Lower bounds from smaller clusters, for a biexciton on an ionized donor with hole mass 20 and electron mass 1 in a plane

Five point charges move in a continuous plane, with H = Σ pᵢ²/2mᵢ + Σᵢ<ⱼ qᵢqⱼ/rᵢⱼ and ħ = 1. Particles 1 to 5 have charges +1, +1, +1, −1, −1 and masses ∞, 20, 20, 1, 1. E is the bottom of the spectrum, with identical particles symmetric in space. Labels such as 14 name groups of particles. Bound E by splitting H.

Bounds are rounded outwards (lower ones down, upper ones up). Gaps, and percentages of them, come from the printed numbers.

If H is split into pieces, E is at least the sum of their ground energies. An attraction −g/r with kinetic energy νk²/2, where the momentum k is conjugate to the separation, has the ground energy −2g²/ν. An isolated pair has ν = 1/mᵢ + 1/mⱼ:
attracting pairs | g | ν | energy alone
14, 15 | 1 | 1 | −2
24, 25, 34, 35 | 1 | 1.05 | −40/21

Drop the repulsions (12, 13, 23, 45) and divide each particle's kinetic energy equally among its attractions. Rounded down, the pairs get ν₁₄ = ν₁₅ = 1/3; ν₂₄ = ν₂₅ = ν₃₄ = ν₃₅ = 0.3583, so E ≥ −2[2 × 1/(1/3) + 4 × 1/0.3583] ≥ −34.328. Tuning the shares was found to gain under 1%.

Any combination Σcₙpₙ with cⱼ − cᵢ = 1 (and c₁ = 0) is conjugate to the separation of i and j. A semidefinite program picks
k₁₄ = 0.122p₂ + 0.122p₃ + p₄ + 0.074p₅, ν₁₄ = 0.425
k₁₅ = 0.122p₂ + 0.122p₃ + 0.074p₄ + p₅, ν₁₅ = 0.425
k₂₄ = −0.201p₂ + 0.035p₃ + 0.799p₄ − 0.044p₅, ν₂₄ = 0.445
k₂₅ = −0.201p₂ + 0.035p₃ − 0.044p₄ + 0.799p₅, ν₂₅ = 0.445
k₃₄ = 0.035p₂ − 0.201p₃ + 0.799p₄ − 0.044p₅, ν₃₄ = 0.445
k₃₅ = 0.035p₂ − 0.201p₃ − 0.044p₄ + 0.799p₅, ν₃₅ = 0.445
To three decimals, Σνk² is 0.05p₂² + 0.05p₃² + 0.997p₄² + 0.997p₅² + 0.001p₄·p₅, and twice the kinetic energy is 0.05p₂² + 0.05p₃² + p₄² + p₅². Unrounded, the latter minus the former is positive semidefinite. So E ≥ −2[2 × 1/0.425 + 4 × 1/0.445] ≥ −27.390.

A triple can also keep part of a repulsion. Each takes a positive part of the kinetic form, which fixes its three ν (rounded here, with their shares of the isolated values; the rest of each is spent in triples that lack that pair). Its energy is at least inf (hφ)/φ for its Hamiltonian h and any φ > 0 (Barta). Here log φ is a polynomial of 255 terms in compactified distances, and Bernstein expansions verify the infimum. With optimized shares:
145: potential −0.25/r₁₄ − 0.25/r₁₅ + 0.31/r₄₅, with ν₁₄ = 0.1291 (13%), ν₁₅ = 0.1291 (13%), ν₄₅ = 0.1222 (6.1%). Its pair 14 alone would have −0.9682, and the triple is above −0.9831.
245 (and likewise 345): potential −0.26/r₂₄ − 0.26/r₂₅ + 0.345/r₄₅, with ν₂₄ = 0.1465 (14%), ν₂₅ = 0.1465 (14%), ν₄₅ = 0.0425 (2.1%). Its pair 24 alone would have −0.9229, and the triple is above −0.9349.
124 (and likewise 125, 134, 135): potential −0.375/r₁₄ − 0.39/r₂₄ + 0.5/r₁₂, with ν₁₄ = 0.2759 (28%), ν₂₄ = 0.3003 (29%), ν₁₂ = 0.0010 (2.0%). Its pair 14 alone would have −1.019, and the triple is above −1.1626.
234 (and likewise 235): potential −0.35/r₂₄ − 0.35/r₃₄ + 0.5/r₂₃, with ν₂₄ = 0.2511 (24%), ν₃₄ = 0.2511 (24%), ν₂₃ = 0.0031 (3.1%). Its pair 24 alone would have −0.9757, and the triple is above −1.0154.
So E ≥ −0.9831 − 2 × 0.9349 − 4 × 1.1626 − 2 × 1.0154 ≥ −9.535.

From above, 300 correlated Gaussians give E ≤ −5.656, in ball arithmetic. Relative to that energy:
pieces | E ≥ | gap | seconds
pairs, equal shares | −34.328 | 507% | –
pairs, mixed momenta | −27.390 | 384% | 0.02
triples | −9.535 | 69% | 110
Thus −9.535 ≤ E ≤ −5.656, from the row for triples. Triples close 82% of the gap that pairs leave.

The rest is uncertified. The triples' own trial energies add up to −9.425, so up to about 2.8% of their gap comes from bounding them, and the rest from the splitting. With the repulsions dropped, the best triples would give about −25.5. In the Gaussian state the repulsion is 3.90 (12, 13), 1.68 (23) and 2.16 (45), or 36% of the pairs' gap of 21.734. Each triple's mean in that state exceeds its bound. The last column is the loss, relative to |E|, of the best splitting without that triple and its copies.
triple | mean | excess, over all copies | loss without it
145 | −0.4704 | 0.5127 | 5.5%
245 (×2) | −0.3232 | 1.2234 | 13%
124 (×4) | −0.7946 | 1.4720 | 103%
234 (×2) | −0.6809 | 0.6690 | 36%

The relaxations' optimal ⟨1/r⟩, beside the Gaussian state's:
pairs | coupling | pairs' optimum | triples' optimum | Gaussians
12, 13 | +1 | dropped | 1.8 | 1.95
14, 15 | −1 | 9.41 | 4.3 | 3.43
23 | +1 | dropped | 1.6 | 1.68
24, 25, 34, 35 | −1 | 8.99 | 4.0 | 3.05
45 | +1 | dropped | 0.76 | 2.16